Smearing bounds for a quantum plasma of two species

Point charges Z fill space on a rigid background of charge density −3/(4πr_s³), with Coulomb forces, in Hartree units. We bound the ground-state energy per particle, ε, at r_s = 0.1, 0.3, 2 and 10.

Species | Fixed share | Z | Mass | Statistics
A | 0.9 | 2 | 1 | Fermi, one flavour
B | 0.1 | 3 | 5 | Bose

Bounds are rounded outwards (lower ones down, upper ones up) unless marked ≈, and each species' trial energy is rounded up. Gaps come from the printed numbers.

Following Lieb and Narnhofer, smear each charge over a radius R, with a share Q(y) of it within yR. By Newton's theorem that lowers the repulsion, and with the self-energies Z²α/R added the electrostatic energy is positive. Here α = (1 + ∫₀¹Q²/y² dy)/2. The background costs ZβR²/(2r_s³) more, with β = ∫₀¹y² dQ. The best R = r_s∛(Zα/β) bounds the potential energy by −cZ^(5/3)/r_s, where c = (3/2)∛(α²β).

(a) The density ∝ (1 + 2y)(1 − y⁵)/y has Q = (42/65)y² + (56/65)y³ − (12/65)y⁷ − (21/65)y⁸, so Q²/y² = (1764/4225)y² + (4704/4225)y³ + (3136/4225)y⁴ − (1008/4225)y⁷ − (3108/4225)y⁸ − (2352/4225)y⁹ + (144/4225)y¹² + (504/4225)y¹³ + (441/4225)y¹⁴. Then 2α = 1 + 588/4225 + 1176/4225 + 3136/21125 − 126/4225 − 1036/12675 − 1176/21125 + 144/54925 + 36/4225 + 147/21125 = 1167298/823875, and β = 21/65 + 168/325 − 28/195 − 84/325 = 427/975. So ∛(α/β) = 1.174 and c ≤ 0.9053.

(b) The density ∝ (1 + 4y³) has Q = (1/3)y³ + (2/3)y⁶, so Q²/y² = (1/9)y⁴ + (4/9)y⁷ + (4/9)y¹⁰. Then 2α = 1 + 1/45 + 1/18 + 4/99 = 123/110, and β = 1/5 + 1/2 = 7/10. So ∛(α/β) = 0.9278 and c ≤ 0.9039.

(c) The density ∝ y³(1 + 2y²)(1 − y) has Q = (42/13)y⁶ − (36/13)y⁷ + (63/13)y⁸ − (56/13)y⁹, so Q²/y² = (1764/169)y¹⁰ − (3024/169)y¹¹ + (6588/169)y¹² − (9240/169)y¹³ + (8001/169)y¹⁴ − (7056/169)y¹⁵ + (3136/169)y¹⁶. Then 2α = 1 + 1764/1859 − 252/169 + 6588/2197 − 660/169 + 2667/845 − 441/169 + 3136/2873 = 2443197/2054195, and β = 63/26 − 28/13 + 252/65 − 504/143 = 889/1430. So ∛(α/β) = 0.9853 and c ≤ 0.9054.

The uniform ball has α = β = 3/5 and c = 9/10, the best of these. Here ⟨Z^(5/3)⟩ = 0.9 × 3.1748 + 0.1 × 6.2403 = 3.4814, which one radius for all would raise to ∛(⟨Z²⟩²⟨Z⟩) = ∛(4.5² × 2.1) = 3.4905. Ideal Fermi seas bound the kinetic energy by (0.9 × 0.99704)/r_s² ≈ 0.89734/r_s². From above, fermions take the best of a Fermi sea and a polarized determinant of Gaussians on a bcc lattice while bosons take a Bogoliubov state or a bcc crystal of Gaussians. The species are either mixed but independent, or apart in neutral domains, and the table has each one's energy per particle.

r_s | 0.1 | 0.3 | 2 | 10
ε ≥, uniform balls of one radius | 58.31 | −0.51 | −1.347 | −0.3052
ε ≥, (a) | 58.21 | −0.54 | −1.352 | −0.3062
ε ≥, (b) | 58.26 | −0.52 | −1.350 | −0.3058
ε ≥, (c) | 58.21 | −0.54 | −1.352 | −0.3063
ε ≥, uniform balls with R ∝ ∛Z | 58.40 | −0.48 | −1.343 | −0.3044
A mixed | 82.30 (sea) | 5.28 (sea) | −0.662 (crystal) | −0.2077 (crystal)
B mixed | −15.37 (crystal) | −7.06 (crystal) | −1.306 (crystal) | −0.2783 (crystal)
ε ≤, mixed | 72.54 | 4.05 | −0.726 | −0.2147
A apart | 92.17 (sea) | 6.17 (sea) | −0.678 (crystal) | −0.2171 (crystal)
B apart | −21.10 (Bogoliubov) | −11.55 (crystal) | −2.384 (crystal) | −0.5222 (crystal)
ε ≤, apart | 80.85 | 4.40 | −0.848 | −0.2476
best gap/(0.9⟨Z^(5/3)⟩/r_s) | 45% | 43% | 32% | 18%